Which solvable potential comes closest to a Gaussian shell?

In the continuum in three dimensions, H = −∇² + V(r) (ħ = 1, mass ½), with V(r) = −10e^(−(r − 2)²). With n radial nodes, bound the levels (n = 0, ℓ = 0), (n = 0, ℓ = 1), (n = 1, ℓ = 0) and (n = 1, ℓ = 1) by pointwise comparison with solvable potentials. Errors, in brackets, are relative to the binding energy.

Bounds are rounded outwards (lower ones down, upper ones up). Errors and the gap come from the printed numbers.

Let U be V plus the centrifugal term. If U − W ≥ c everywhere, min–max puts each level above c plus W's level, and U − W ≤ c puts it below. Each c is proved in interval arithmetic, for rounded parameters. Only some of the forms tried are listed. On each side the last is the best, leaving aside any that barely improves on a simpler one. Errors are measured from the middle of the node count's interval.

For n = 0, ℓ = 0, U = −10e^(−(r − 2)²), and a validated node count gives −7.213 < E < −7.212.
- The Coulomb form, W = s(s − 1)/r² − b/r, has the level −b²/(2n + 2s)². With s = 1 and b = 0.986: W = −0.986/r and U − W ≥ −9.509, tightest at r ≈ 2.0. Adding −(0.986/2)² ≈ −0.243 gives E ≥ −9.76 (35%).
- The Morse form, W = α²b²(e^(−2α(r − s)) − 2e^(−α(r − s))), has the level −α²(b − n − ½)² if b > n + ½, on the whole line, which only lowers it. With α = 0.38, s = 1.81 and b = 8.34: W = 10.04382864[e^(−0.76(r − 1.81)) − 2e^(−0.38(r − 1.81))] and U − W ≥ −0.012, tightest at r ≈ 0, 2.0 and ∞. Adding −(0.38·7.84)² ≈ −8.876 gives E ≥ −8.89 (23%).
- From below, the search found no gain from moving s away from 1 in the Coulomb form.
- Kratzer, with s = 14.1 and b = 191: W = 184.71/r² − 191/r and U − W ≤ 39.502, tightest at r ≈ 1.8 and 3.0. Adding −(191/28.2)² ≈ −45.874 gives E ≤ −6.37 (12%).
- The pseudoharmonic form, W = s(s − 1)/r² + b²r², has the level b(4n + 2s + 1). With s = 6.32 and b = 1.51: W = 33.6224/r² + 2.2801r² and U − W ≤ −27.353, tightest at r ≈ 1.7 and 2.7. Adding 1.51·13.64 ≈ 20.596 gives E ≤ −6.75 (6.4%).
- The trigonometric Rosen–Morse form, W = s(s − 1)α²/sin²(αr) − bα cot(αr), has the level −b²/(2n + 2s)² + α²(n + s)² inside a wall at π/α. With α = 0.7, s = 5.95 and b = 7.79: W = 14.431725/sin²(0.7r) − 5.453 cot(0.7r) and U − W ≤ −23.68, tightest at r ≈ 1.6 and 2.5. Adding 4.165² − (7.79/11.9)² ≈ 16.919 gives E ≤ −6.76 (6.3%).
The gap is 30%. This is how far the two best curves lie from U:
r | 1.1 | 1.5 | 2 | 2.5 | 3
probability inside r | 2% | 13% | 50% | 87% | 98%
Morse, below | 4.64 | 2.11 | 0.01 | 1.73 | 5.05
trigonometric Rosen–Morse, above | 4.93 | 0.16 | 0.24 | 0.001 | 2.56

For n = 0, ℓ = 1, U = −10e^(−(r − 2)²) + 2/r², and a validated node count gives −6.630 < E < −6.629.
- Coulomb, with s = 2 and b = 3.94: W = 2/r² − 3.94/r and U − W ≥ −8.054, tightest at r ≈ 2.0. Adding −(3.94/4)² ≈ −0.970 gives E ≥ −9.03 (36%).
- Morse, with α = 0.6, s = 1.9 and b = 5.14: W = 9.511056[e^(−1.2(r − 1.9)) − 2e^(−0.6(r − 1.9))] and U − W ≥ −0.063, tightest at r ≈ 0.50, 2.1 and ∞. Adding −(0.6·4.64)² ≈ −7.751 gives E ≥ −7.82 (18%).
- Kratzer, with s = 14.9 and b = 209: W = 207.11/r² − 209/r and U − W ≤ 43.283, tightest at r ≈ 1.9 and 2.9. Adding −(209/29.8)² ≈ −49.188 gives E ≤ −5.90 (11%).
- Trigonometric Rosen–Morse, with α = 0.67, s = 6.57 and b = 11.3: W = 16.42745061/sin²(0.67r) − 7.571 cot(0.67r) and U − W ≤ −24.866, tightest at r ≈ 1.7 and 2.5. Adding 4.4019² − (11.3/13.14)² ≈ 18.637 gives E ≤ −6.22 (6.2%).
- Pseudoharmonic, with s = 6.49 and b = 1.51: W = 35.6301/r² + 2.2801r² and U − W ≤ −27.354, tightest at r ≈ 1.7 and 2.7. Adding 1.51·13.98 ≈ 21.110 gives E ≤ −6.24 (5.9%).

For n = 1, ℓ = 0, U = −10e^(−(r − 2)²), and a validated node count gives −2.464 < E < −2.463.
- Morse, with α = 0.49, s = 1.41 and b = 6.67: W = 10.68178489[e^(−0.98(r − 1.41)) − 2e^(−0.49(r − 1.41))] and U − W ≥ −0.099, tightest at r ≈ 0, 2.1 and ∞. Adding −(0.49·5.17)² ≈ −6.418 gives E ≥ −6.52 (165%).
- Kratzer, with s = 9.65 and b = 97.2: W = 83.4725/r² − 97.2/r and U − W ≤ 19.963, tightest at r ≈ 1.5 and 3.4. Adding −(97.2/21.3)² ≈ −20.824 gives E ≤ −0.86 (65%).
- Trigonometric Rosen–Morse, with α = 0.62, s = 5.1 and b = 11.7: W = 8.037804/sin²(0.62r) − 7.254 cot(0.62r) and U − W ≤ −14.569, tightest at r ≈ 1.3 and 3.0. Adding 3.782² − (11.7/12.2)² ≈ 13.384 gives E ≤ −1.18 (52%).
- Pseudoharmonic, with s = 4.47 and b = 1.16: W = 15.5109/r² + 1.3456r² and U − W ≤ −17.504, tightest at r ≈ 1.4 and 3.0. Adding 1.16·13.94 ≈ 16.170 gives E ≤ −1.33 (46%).

For n = 1, ℓ = 1, U = −10e^(−(r − 2)²) + 2/r², and a validated node count gives −1.670 < E < −1.669.
- Morse, with α = 0.72, s = 1.65 and b = 4.44: W = 10.21953024[e^(−1.44(r − 1.65)) − 2e^(−0.72(r − 1.65))] and U − W ≥ −0.07, tightest at r ≈ 0.44, 2.2 and ∞. Adding −(0.72·2.94)² ≈ −4.481 gives E ≥ −4.56 (173%).
- Trigonometric Rosen–Morse, with α = 0.49, s = 6.96 and b = 31.4: W = 9.95973216/sin²(0.49r) − 15.386 cot(0.49r) and U − W ≤ −11.947, tightest at r ≈ 1.4 and 3.1. Adding 3.9004² − (31.4/15.92)² ≈ 11.323 gives E ≤ −0.62 (63%).
- Pseudoharmonic, with s = 5 and b = 1.22: W = 20/r² + 1.4884r² and U − W ≤ −19.071, tightest at r ≈ 1.4 and 3.0. Adding 1.22·15 ≈ 18.300 gives E ≤ −0.77 (54%).

By these comparisons, the step from (n = 0, ℓ = 1) up to (n = 1, ℓ = 0) is between −0.3 and 6.5, which leaves their order open.